Moment hierarchy for the mixed-spin (5/2, 1) Heisenberg model on the bond-decorated hexagonal close-packed lattice, J = (0.5, 1)

Spins 5/2 (A and B sites) and 1 (C sites) sit on the infinite hexagonal close-packed lattice with an extra site on every bond. Its 3D cell has 14 sites (A1, A2, B1 to B6, C1 to C6), and B3(0,1,0) is B3 shifted by (0,1,0) cells. Each cell's 24 bonds form two symmetry classes:
class 1, J₁ = 0.5: A1–B3, A1–B3(0,1,0), A1–B4, A1–B4(1,1,0), A1–B6, A1–B6(−1,0,0), A2–B1, A2–B1(−1,0,0), A2–B2, A2–B2(1,1,0), A2–B5, A2–B5(0,−1,0) (making sheets)
class 2, J₂ = 1: A1–C1, A1–C2, A1–C3, A1–C4, A1–C5, A1–C6(−1,0,0), A2–C1(0,−1,1), A2–C2, A2–C3(1,0,1), A2–C4(0,−1,0), A2–C5(0,0,1), A2–C6 (making a connected net)
H = Σ J Sᵢ·Sⱼ counts each bond once, with ħ = 1. Bound the ground-state energy per site, e.

Bounds and proved ranges are rounded outwards (lower ends down, upper ends up). Gaps and percentages come from the printed numbers.

Let c₁, c₂ be the means of ⟨S·S⟩ over each class. Then e = (3/7)c₁ + (6/7)c₂. Squares give a first bound. Their four-spin terms cancel by S×S = iS, and an unbonded pair is given its extreme S·S.
Let S be A1's spin, and L₁ the sum over B3, B3(0,1,0), B4, B4(1,1,0), B6, B6(−1,0,0) and L₂ the sum over C1, C2, C3, C4, C5, C6(−1,0,0). For U = −14.1 S − 1.2 L₁ − 2.5 L₂ + iS×(0.5 L₁ + L₂) and V = 35.2 + S·(0.5 L₁ + L₂),
  0 ≤ U†·U + V² = 2978.6275 + 81.69 S·L₁ + 163.1 S·L₂ + 3.6275 L₁² + 14.75 L₁·L₂ + 15L₂².
On average S·L₁ = 6c₁, S·L₂ = 6c₂, L₁² ≤ 240, L₁·L₂ ≤ 90 and L₂² ≤ 42, so 490.14 c₁ + 978.6 c₂ ≥ −5806.7275.
Multiplying by 1093/1250000 gives e ≥ −5.07741 + R, with the remainder R = −0.000007 c₁ + 0.00146 c₂ (rounded away from zero). Since c₁ ≤ 25/4 and c₂ ≥ −7/2, R ≥ −0.00516. So e ≥ −5.0826.

Any state bounds e from above. These repeat a unit along the given cell vectors, perhaps with commuting or disjoint gates on top, so that interval arithmetic can evaluate them on the infinite lattice.
optimized unit | repeated by | e ≤
14 unentangled spins | (1,0,0) (0,1,0) (0,0,1) | −4.8214
14 spins with 24 commuting gates exp(−iθSᶻSᶻ), one a bond, in local axes | (1,0,0) (0,1,0) (0,0,1) | −5.0254
two 7-site clusters | (1,0,0) (0,1,0) (0,0,1) | −4.9287
two 7-site clusters joined by two 2-site gates | (1,0,0) (0,1,0) (0,0,1) | −4.9443

The matrix ⟨P†Q⟩ over any list of operators is positive semidefinite in every state. A ground state averaged over symmetries keeps its energy, so entries can be equated under translations and 24 point operations, and many vanish or coincide by spin symmetries and time reversal. Optimizing over the remaining entries, or moments, is a semidefinite program, whose dual certificate is verified in interval arithmetic. Lists are centred on A1, B1 and C1, with 1 included, and reach is the sum of an operator's sites' distances from the centre, in bonds. For example, with A1, B3, C1 as sites 0 to 2, the matrix's real part, summed over components, includes
P \ Q | S₀ | S₁ | S₂ | iS₀×S₁ | iS₀×S₂
S₀ | 35/4 | c₁ | c₂ | −c₁ | −c₂
S₁ | c₁ | 35/4 | ⟨S₁·S₂⟩ | c₁ | 0
S₂ | c₂ | ⟨S₁·S₂⟩ | 2 | 0 | c₂
iS₀×S₁ | −c₁ | c₁ | 0 | 1225/16 − c₁ − ⟨(S₀·S₁)²⟩ | (35/4)⟨S₁·S₂⟩ − Re⟨(S₀·S₁)(S₀·S₂)⟩
iS₀×S₂ | −c₂ | 0 | c₂ | (35/4)⟨S₁·S₂⟩ − Re⟨(S₀·S₁)(S₀·S₂)⟩ | 35/2 − c₂ − ⟨(S₀·S₂)²⟩

rung | operators added (how many at each centre) | moments | e ≥ | relative gap to −5.0254 | uncertified c₁, c₂ | seconds
1 | Sᵢ to reach 1 (13+3+3) | 14 | −7.3357 | 46% | −8.75, −4.18 | <0.1
2 | Sᵢ to reach 2 (25+25+25) | 87 | −7.3357 | 46% | −8.75, −4.18 | <0.1
3 | Sᵢ·Sⱼ on bonds to reach 1 (12+2+2) | 101 | −7.3357 | 46% | −8.75, −4.18 | <0.1
4 | Sᵢ×Sⱼ on bonds to reach 3 (24+24+24) | 297 | −5.2117 | 3.7% | −6.61, −2.77 | 0.2
5 | rank-2 SᵢSⱼ on bonds to reach 1 (12+2+2) | 297 | −5.2117 | 3.7% | −6.61, −2.77 | 0.2
6 | products of spins two steps apart to reach 2 (234+69+69) | 1333 | −5.0505 | 0.50% | −6.41, −2.68 | 3
7 | Sᵢ to reach 4 (177+197+197); Sᵢ·Sⱼ on bonds to reach 5 (156+46+46); rank-2 SᵢSⱼ on bonds to reach 3 (24+24+24) | 3288 | −5.0480 | 0.45% | −6.41, −2.68 | 24
Rank 2 is the symmetric traceless part of the tensor product, and pairs two steps apart get all three products. Three-spin products live on connected triples, as Sᵢ(Sⱼ·Sₖ) and Sᵢ·(Sⱼ×Sₖ). The levels of a twelve-arm star require 6c₁ + 6c₂ ≥ −55, but rungs 1, 2, 3, 4 and 5 have −77.58, −77.58, −77.58, −56.28 and −56.28. Rung 6 has −54.54. Here and below, a list inherits the bound of any list that it contains, where that is higher than its own solve gave.

Starting from rung 6's −5.0505, each group of operators is either dropped or extended by one shell, and the extensions' gains were used to choose rung 7:
operators | e ≥ if dropped | next reach (how many) | moments | e ≥ if extended
Sᵢ | −6.0124 | 3 (133+43+43) | 1511 | −5.0487
Sᵢ·Sⱼ on bonds | −5.2070 | 3 (24+24+24) | 1619 | −5.0505
Sᵢ×Sⱼ on bonds | −5.2107 | not run | – | –
rank-2 SᵢSⱼ on bonds | −5.0506 | 3 (24+24+24) | 1619 | −5.0505
products of spins two steps apart | −5.2117 | not run | – | –
three-spin products | absent | 2 (264+4+4) | 1807 | −5.0497
Dropping Sᵢ costs most, 0.9619 or 3832% of that rung's gap. Of the extensions that were run, that of Sᵢ gains most, 0.0018 or 7.2% of that rung's gap. Adding Sᵢ×Sⱼ on bonds gained 2.124 at first, but only 0.1602 of that is lost by dropping them now.

Rung 7 raises the −5.0826 worked out above to −5.0480, with a separate certificate that isn't printed. So −5.0480 ≤ e ≤ −5.0254, which is 0.2040 to 0.2266 below the unentangled state's −4.8214. Quantum Monte Carlo on 2016 sites at temperature 1/20 gives an uncertified −5.0443 ± 0.0012. Minimizing and maximizing a mean under rung 6 and e ≤ −5.0254 bounds it too.
symmetry-averaged mean | rung 7, uncertified | best trial state | proved range
c₁ | −6.414 | −6.408 | −6.539 to −6.227
c₂ | −2.682 | −2.659 | −2.750 to −2.593
S·S on A1–A2 (2 steps) | 5.787 | not run | 5.232 to 6.164
S·S on A1–A1(1,0,0) (2 steps) | 5.771 | not run | 5.182 to 6.163
S·S on A1–B5 (3 steps) | −5.971 | not run | −6.430 to −5.400
S·S on A1–C6 (3 steps) | −2.358 | not run | −2.584 to −2.117
S·S on A1–A2(1,1,0) (4 steps) | 5.747 | not run | not run

At other values of J₁, rung 6 and a state with commuting gates, its repeating unit and angles chosen afresh for each row, give these bounds, beside the rung's uncertified means:
J₁ | e ≥ | e ≤ | relative gap | c₁ | c₂ | S·S on A1–A2
−0.1 | −2.9078 | −2.8573 | 1.8% | 5.86 | −2.81 | 5.78
0.1 | −2.9037 | −2.8638 | 1.4% | −5.95 | −2.79 | 5.74
0.3 | −3.9598 | −3.9336 | 0.67% | −6.29 | −2.73 | 5.84
0.7 | −6.1560 | −6.1284 | 0.45% | −6.48 | −2.65 | 5.85
0.9 | −7.2695 | −7.2377 | 0.44% | −6.51 | −2.62 | 5.84
1.3 | −9.5100 | −9.4672 | 0.45% | −6.55 | −2.58 | 5.82